Exactly solvable pieces for the mixed-spin (5/2, 1/2) Heisenberg model on the triangle-decorated honeycomb lattice, J = (1, 1)

Spins 5/2 (A sites) and 1/2 (B sites) sit on the infinite honeycomb lattice with an extra site joined to both ends of every bond. Its 2D cell has five sites (A1, A2, B1 to B3), and A2(−1,0) is A2 shifted by (−1,0) cells. Each cell's nine bonds form two symmetry classes:
class 1, J₁ = 1: A1–A2, A1–A2(−1,0), A1–A2(0,−1) (original bonds, making a connected net)
class 2, J₂ = 1: A1–B1(0,−1), A1–B2, A1–B3(−1,0), A2–B1, A2–B2, A2–B3 (making a connected net)
H = Σ J Sᵢ·Sⱼ counts each bond once, with ħ = 1. Bound the ground-state energy per site, e.

Decimal bounds are rounded outwards (lower ones down, upper ones up). Gaps and percentages come from the printed numbers.

Let cₖ be the mean of ⟨S·S⟩ over class k. The classes have 3/5 and 6/5 bonds per site, so e = (3/5)c₁ + (6/5)c₂. An operator inequality on a small piece, averaged over its symmetry copies, constrains c₁ and c₂ in any state. Minimizing e under such constraints gives a lower bound. A piece's sites are numbered as listed, and a sum of spins shares its letter with its quantum number.

Single bonds allow −35/4 ≤ c₁ ≤ 25/4 for spins 5/2 and 5/2 and −7/4 ≤ c₂ ≤ 5/4 for spins 1/2 and 5/2, so e ≥ −147/20, with the optimum c = (−35/4, −7/4).

Stars.
(a) On the two-arm star {B1, A2, A1(0,1)}, K = S₂+S₃ and T = S₁+K give S₁·K = (1/2)T(T+1) − (1/2)K(K+1) − 3/8, with minimum −3 at (K, T) = (5, 9/2) (next −5/2 at (4, 7/2), then −2 at (3, 5/2)). Its two bonds of class 2 give 2c₂ ≥ −3, which the last optimum's −7/2 violates.
(b) On the six-arm star {A1, B2, B1(0,−1), B3(−1,0), A2, A2(−1,0), A2(0,−1)}, K = S₂+…+S₇ and T = S₁+K give S₁·K = (1/2)T(T+1) − (1/2)K(K+1) − 35/8, with minimum −25 at (K, T) = (9, 13/2) (next −45/2 at (8, 11/2), then −20 at (7, 9/2)). Its bonds 1–5, 1–6, 1–7 (class 1) and 1–2, 1–3, 1–4 (class 2) give 3c₁ + 3c₂ ≥ −25, which the last optimum's −63/2 violates.
By (a) and (b), e = (3/10)(2c₂) + (1/5)(3c₁ + 3c₂) ≥ −9/10 − 5 = −59/10, now at c = (−41/6, −3/2).

Simplices.
(c) On the triangle {B2, A1, A2}, T = S₁+S₂+S₃ gives S₁·S₂ + S₁·S₃ + S₂·S₃ = (1/2)T(T+1) − 73/8, with minimum −35/4 at T = 1/2 (next −29/4 at 3/2, then −19/4 at 5/2). Its bonds 2–3 (class 1) and 1–2, 1–3 (class 2) give c₁ + 2c₂ ≥ −35/4, which the last optimum's −59/6 violates.
By (c), e = (3/5)(c₁ + 2c₂) ≥ −21/4, now at c = (−85/12, −5/6).

Pieces with weighted inner bonds.
(d) On the triangle {B1, A2, A1(0,1)}, K = S₂+S₃ and T = S₁+K give 4S₁·K + S₂·S₃ = 2T(T+1) − (3/2)K(K+1) − 41/4, with minimum −47/4 at (K, T) = (1, 1/2) and (2, 3/2) (next −43/4 at (3, 5/2), then −35/4 at (0, 1/2) and (4, 7/2)). Its bonds 2–3 (class 1) and 1–2, 1–3 (class 2), counted with their weights, give c₁ + 8c₂ ≥ −47/4, which the last optimum's −55/4 violates.
(e) On the three-triangle windmill {A1, B2, A2, B1(0,−1), A2(0,−1), B3(−1,0), A2(−1,0)}, K = S₂+S₃, L = S₄+S₅, M = S₆+S₇, N = K+L+M and T = S₁+N give 6S₁·N + 5S₆·S₇ + 5S₄·S₅ + 5S₂·S₃ = 3T(T+1) − 3N(N+1) + (5/2)M(M+1) + (5/2)L(L+1) + (5/2)K(K+1) − 195/2, with minimum −525/4 at (K, L, M, N, T) = (2, 2, 2, 6, 7/2), (2, 2, 3, 7, 9/2), (2, 3, 3, 8, 11/2) and (3, 3, 3, 9, 13/2) (next −465/4), up to swapping like groups of sites. Its bonds 1–3, 1–5, 1–7 (class 1) and 1–2, 1–4, 1–6, 2–3, 4–5, 6–7 (class 2), counted with their weights, give 18c₁ + 33c₂ ≥ −525/4, which the last optimum's −155 violates.
By (d) and (e), e = (3/185)(c₁ + 8c₂) + (6/185)(18c₁ + 33c₂) ≥ −141/740 − 315/74 = −3291/740, now at c = (−883/148, −107/148).

Trial states give upper bounds.
Point the spins in a plane, with A1 at 0°, A2 at 165°, B1 at 270°, B2 at 270°, B3 at 270° in every cell. Then c₁ = (25/4)cos 165° and c₂ = (5/8)cos 90° + (5/8)cos 105°, so e ≤ −3.8163.
Put A2 down and A1, B1, B2 and B3 up in every cell. Then 3 of 3 and 3 of 6 bonds are antiparallel, so c = (−25/4, 0) and e ≤ −15/4 = −3.75.
On each antiparallel bond, with i up and j down, now apply exp(−2iθ SˣᵢSʸⱼ), and write s = sin θ, u = cos θ. These gates commute, and a partner of spin S shortens a site's mean spin by u^(2S). Summing 2S over a site's partners gives m = 15 (A1), 18 (A2) and 5 (B1, B2, B3). With g = uᵐ⁻¹, a gated bond's ⟨S·S⟩ is multiplied by gᵢgⱼ + s(gᵢ + gⱼ), and any other's by u^(2S) for each partner that its ends don't share:
  c₁ = −(25/4)u³¹ − (25/4)su¹⁴ − (25/4)su¹⁷
  c₂ = (5/8)u¹⁰ − (5/8)u²¹ − (5/8)su⁴ − (5/8)su¹⁷
At s = 0.07, c ≈ (−6.63413, −0.06903) and e ≤ −4.0633.

Each row keeps the pieces above it, except in the last column. Gaps run from the exact fractions above to the −4.0633 of the gated state, relative to its magnitude.
pieces added | inequalities kept for these pieces (the strongest for each left side) | e ≥ | gap | e ≥ from these and single bonds
single bonds | 4 | −7.3500 | 81% | −7.3500
stars | 7 | −5.9000 | 45% | −5.9000
simplices | 1 | −5.2500 | 29% | −5.2500
pieces with weighted inner bonds | 21 | −4.4473 | 9.5% | −4.4473
Of the inequalities kept in all rows together, 24 aren't printed above, as no bound in the table needs them.

So −4.4473 ≤ e ≤ −4.0633. The gated state leaves slack 4.5636 in (d) and 9.5577 in (e). Multiplied by 3/185 and 6/185, that is 19% and 81% of the gap of 0.3840. With e ≤ −4.0633, the inequalities above force c₁ ≤ −5.112; −0.830 ≤ c₂ ≤ 0.989.

Varying J₂ alone also uses:
  3c₁ ≥ −85/4, from equal weights on the three-arm star {A1, A2, A2(−1,0), A2(0,−1)}
The bound is then a broken line:
J₂ | optimal c | e ≥
0 to 11/12 | (−85/12, −5/44) | −17/4 − (3/22)J₂
11/12 to 2 | (−883/148, −107/148) | −2649/740 − (321/370)J₂